A band-filling lower bound for the attractive Hubbard model on the square lattice with diagonal bonds at n = 2/5

Spin-½ electrons move on an infinite two-dimensional lattice. The bond vectors, in the lattice basis, are of two types:
  α (sides): (1,0), (0,1), with t = 1
  β (diagonals): (1,1), (1,−1), with t = −0.2
Each site has eight bonds.

  H = −Σ_bonds t T_ij + Σ_sites U d_i,

with T_ij = Σ_σ (c†_iσ c_jσ + h.c.), n_i = n_i↑ + n_i↓ and d_i = n_i↑ n_i↓. Here U = −8. There are n = 2/5 electrons per site, and e is the ground-state energy per site. How well does Pauli's principle for the Hubbard operators bound e?

Bounds are rounded outwards (lower ones down, upper ones up). Gaps and percentages come from the printed numbers.

All sites are equivalent, so a ground state averaged over lattice symmetries and spin rotations has ⟨n_iσ⟩ = 1/5. Split c_σ into ξ_σ = c_σ(1 − n_−σ) and η_σ = c_σ n_−σ. Their mean anticommutators are 4/5 and 1/5, with no cross term. On a site Σ_σ η†η = 2d and ξ†η = 0, so for any μ and λ, H − μN is a quadratic form in (ξ, η). Each level ε of the hopping matrix gives it the block [[ε − μ, ε − λ], [ε − λ, ε − μ − 4]]. Since 0 ≤ A†A ≤ {A, A†} for any sum A of these operators, the matching block of occupations lies between 0 and diag(4/5, 1/5). Its least energy f is the sum of the negative eigenvalues of that diagonal matrix times the form's block. They solve E² − τE + D = 0, with τ the product's trace and D its determinant. With both spins,
  e ≥ 0.4μ + 2 avg f(ε),
where avg is the mean over the levels.

The band is ε = −2 cos k₁ − 2 cos k₂ + 0.4 cos(k₁ + k₂) + 0.4 cos(k₁ − k₂). Let w sum the products of t over the walks of j steps from the origin to each site. By j:
    1: 1 on (−1,0), (0,−1), (0,1), (1,0); −0.2 on (−1,−1), (−1,1), (1,−1), (1,1). Σw² = 4.16.
    2: 4.16 on (0,0); 2 on 4 sites; 1.08 on 4 sites; −0.8 on 4 sites; −0.4 on 8 sites; 0.04 on 4 sites. Σw² = 41.8176.
    3: 9.72 on 4 sites; −4.8 on (0,0); −3.672 on 4 sites; 3.36 on 8 sites; −2.4 on 4 sites; 1.24 on 4 sites; −1.2 on 4 sites; −0.624 on 8 sites; 0.12 on 8 sites; −0.008 on 4 sites. Σw² = 583.3856.
    4: 41.8176 on (0,0); 28.32 on 4 sites; −19.776 on 4 sites; 19.3984 on 4 sites; −10.784 on 8 sites; 7.9456 on 4 sites; 5.44 on 8 sites; −4.992 on 4 sites; −2.528 on 8 sites; 1.4896 on 4 sites; −0.896 on 8 sites; 0.48 on 4 sites; 0.2464 on 8 sites; −0.032 on 8 sites; 0.0016 on 4 sites. Σw² ≈ 9613.5.
The moment M_j = avg ε^j is (−1)^j w at the start, and M_2j = Σw². These and longer walks give M_1 = 0, M_2 = 4.16, M_3 = 4.8, M_4 = 41.8176, M_5 = 101.76, M_6 = 583.3856, M_7 = 1954.176 and M_8 ≈ 9613.5. Numbers marked ≈ are rounded from exact fractions, which the later steps use.

A site's |t| add up to 4.8, so x = ε/4.8 lies in [−1, 1], and any polynomial p(x) ≤ f there gives a bound. It suffices that p ≤ 0, p ≤ τ and p² − τp + D ≥ 0, which exact root isolation confirms. The mean of x^j is M_j/4.8^j, shown rounded where it is long.
  μ = −3.5, λ = −0.5: τ = ε + 2.7, D = 0.32ε − 0.32, p = −1.704x² + 0.937x − 0.13, and −1.4 + 2(−0.13 − 1.704 × 13/72) gives e ≥ −2.2754.
  μ = −3.4, λ = −1: τ = ε + 2.6, D = 0.128ε − 0.4864, p = −0.603x⁴ + 1.103x³ − 0.824x² + 0.481x − 0.177, and −1.36 + 2(−0.177 − 0.824 × 13/72 + 1.103 × 25/576 − 0.603 × 0.078776) gives e ≥ −2.0109.
  μ = −3.5, λ = −1: τ = ε + 2.7, D = 0.16ε − 0.44, p = 0.384x⁶ − 0.11x⁵ − 0.967x⁴ + 1.083x³ − 0.729x² + 0.494x − 0.156, and −1.4 + 2(−0.156 − 0.729 × 13/72 + 1.083 × 25/576 − 0.967 × 0.078776 − 0.11 × 0.039937 + 0.384 × 0.047699) gives e ≥ −2.0058.
For the last, with each entry rounded from its exact value:
ε | τ | D | roots | f | p
−4.8 | −2.100 | −1.208 | −2.570, 0.470 | −2.570 | −2.935
−3.6 | −0.900 | −1.016 | −1.554, 0.654 | −1.554 | −1.605
−2.4 | 0.300 | −0.824 | −0.770, 1.070 | −0.770 | −0.772
−1.2 | 1.500 | −0.632 | −0.343, 1.843 | −0.343 | −0.346
0 | 2.700 | −0.440 | −0.154, 2.854 | −0.154 | −0.156
1.2 | 3.900 | −0.248 | −0.063, 3.963 | −0.063 | −0.065
2.4 | 5.100 | −0.056 | −0.011, 5.111 | −0.011 | −0.014
3.6 | 6.300 | 0.136 | 0.022, 6.278 | 0 | −0.002
4.8 | 7.500 | 0.328 | 0.044, 7.456 | 0 | −0.001

Upper bounds come from trial states. Uncorrelated sites, filled at random so as to minimize just the on-site terms, have energy −1.6. A BCS state (on-site pair amplitudes up to 0.36) gives e ≤ −1.8763. Separate strips holding 3/4 of the bonds, in matrix-product states of bond dimension 50, give e ≤ −1.8590. A gap is the distance from a lower bound to −1.8763, relative to the energy −1.6 + 1.8763 = 0.2763 gained over the uncorrelated sites.

Higher degrees use longer walks:
highest degree allowed | μ | λ | lower bound | gap | seconds
2 | −3.5 | −0.5 | −2.2754 | 144% | 0.3
4 | −3.4 | −1 | −2.0109 | 49% | 0.2
6 | −3.5 | −1 | −2.0058 | 47% | 0.2
8 | −3.5 | −0.99 | −2.0018 | 45% | 0.2
12 | −3.47 | −0.99 | −2.0006 | 45% | 0.3
16 | −3.48 | −0.99 | −2.0004 | 45% | 0.5
24 | −3.48 | −0.99 | −2.0002 | 45% | 2

Bounding the two parts of H separately gives −1.0015 for the free band (at degree 24) and −1.6 for the on-site term, or −2.6015 together, a gap of 262%. The table's last row closes 83% of that. With λ = μ, so that no multiple of ξ†η = 0 is added to H − μ Σ c†c, degree 24 gives −2.4207 in place of −2.0002.

Anderson's bound instead spreads one cell of H − μN over equivalent terms of an operator h on the sites 00 01 02 10 11 12, numbered from 1, and takes its lowest level over all particle numbers. Sites are named by position, so 10 is the site at (1,0). The best weights, at μ = −4.89, round to
  h = −1.18(T_12 + T_23 + T_45 + T_56)/4 − 0.21(T_14 + T_36)/2 − 0.61 T_25 + 0.4(T_15 + T_24 + T_26 + T_35)/4 − 1.49(d_1 + d_3 + d_4 + d_6)/4 − 6.51(d_2 + d_5)/2 + 1.05(n_1 + n_3 + n_4 + n_6)/4 + 3.84(n_2 + n_5)/2.
With 0, 1, 2, … electrons the lowest levels are about 0.00, 0.09, −0.083, 0.04, −0.083, 0.06, −0.036, 0.17, 0.17, 0.44, 0.45, 1.48, 1.78. The proved minimum gives e ≥ −0.0832 − 4.89 × 0.4 = −2.0392. A separate certificate, not shown, has less rounded coefficients, and its own minimum over all particle numbers gives −2.0389.
Below, U varies, and new upper bounds are from mean-field states.
U | separate parts | degree 24 | cluster | upper bound
−2 | −1.4015 | −1.1483 | −1.3087 | −1.0790
−4 | −1.8015 | −1.3890 | −1.4918 | −1.2636
−8 | −2.6015 | −2.0002 | −2.0389 | −1.8763
−16 | −4.2015 | −3.4298 | −3.4479 | −3.3517
−32 | −7.4015 | −6.5158 | −6.5311 | −6.4795
The cluster never beats the degree-24 bound here.

Result: −2.0002 ≤ e ≤ −1.8763, a gap of 45%. The lower bound comes from band filling at degree 24, by a separate certificate that is not shown.